A ring of 19 squares around 1/2 of a flux quantum

A B C · · ·
D E F G H I
J K L ○ M N
O P Q R S ·

A flux f = 1/2 threads the hole ○, and the lettered unit squares are field-free, with Neumann walls. Bound the lowest eigenvalue λ₁ of the continuum magnetic Laplacian.

Bounds, including those on the difference between two levels, are rounded outwards (lower ones down, upper ones up). Gaps and that difference come from the printed bounds.

For an upper bound, let ψ have constant modulus, and let its phase change only across the strips from the hole to the outside: G and R of length 1; MN of length 2; JKL of length 3. They add like resistors, to Σ1/length = 17/6, so λ₁ ≤ π²/(19×17/6) ≤ 0.184.

From below, split ψ into its means on the squares and a remainder, which costs at least π². That gives 1/λ₁ ≤ 1/a + 1/π², where a is the lowest level of the squares' graph Laplacian, with the phase π on QR. Less 0.0462, that matrix has these Gaussian pivots:

square | neighbours | diagonal | pivot
A | B D | 1.9538 | 1.954
B | A C E | 2.9538 | 2.442
C | B F | 1.9538 | 1.544
D | A E J | 2.9538 | 2.306
E | B D F K | 3.9538 | 2.742
F | C E G L | 3.9538 | 2.644
G | F H | 1.9538 | 1.576
H | G I M | 2.9538 | 2.319
I | H N | 1.9538 | 1.523
J | D K O | 2.9538 | 2.357
K | E J L P | 3.9538 | 2.774
L | F K Q | 2.9538 | 1.800
M | H N S | 2.9538 | 2.379
N | I M | 1.9538 | 0.588
O | J P | 1.9538 | 1.352
P | K O Q | 2.9538 | 1.206
Q | L P R | 2.9538 | 0.539
R | Q S | 1.9538 | 0.097
S | M R | 1.9538 | 0.020

All 19 are positive, so a > 0.0462 and λ₁ ≥ 0.0459. On Crouzeix–Raviart triangles of diameter h:

h | edges | Liu's bound | linear Ritz | gap/Ritz | time
1 | 126 | 0.0513 | 0.0663 | 23% | 20 ms
1/2 | 480 | 0.0551 | 0.0611 | 9.8% | 40 ms
1/4 | 1872 | 0.0567 | 0.0592 | 4.2% | 60 ms
1/8 | 7392 | 0.05746 | 0.05841 | 1.6% | 0.3 s

Given Liu's bound on a higher level, Lehmann–Goerisch with quartic elements encloses two.

f | graph bound | given | λ₁ | λ₂ | strips' bound
1/12 | 0.00205 | λ₃ ≥ 0.611 | 0.002625 to 0.002626 | 0.2224 to 0.2225 | π²/1938 ≤ 0.00510
1/6 | 0.00810 | λ₃ ≥ 0.62 | 0.01029 to 0.01030 | 0.2102 to 0.2103 | 2π²/969 ≤ 0.0204
1/4 | 0.0175 | λ₃ ≥ 0.631 | 0.02230 to 0.02231 | 0.1924 to 0.1925 | 3π²/646 ≤ 0.0459
1/3 | 0.0293 | λ₃ ≥ 0.643 | 0.03711 to 0.03712 | 0.1719 to 0.1720 | 8π²/969 ≤ 0.0815
5/12 | 0.0407 | λ₃ ≥ 0.653 | 0.05133 to 0.05134 | 0.1537 to 0.1538 | 25π²/1938 ≤ 0.128
1/2 | 0.0459 | λ₃ ≥ 0.657 | 0.05792 to 0.05793 | 0.1457 to 0.1458 | 6π²/323 ≤ 0.184

At f = 1/2 they avoid crossing by 0.0877 to 0.0879, and the lower quartic state has these probabilities, in percent and uncertified:

9.4 8.7 7.6   ·   ·   ·
9.1 8.2 6.5 3.3 1.1 0.6
8.7 7.7 6.0   ○ 0.2 0.3
8.5 7.2 4.9 1.8 0.2   ·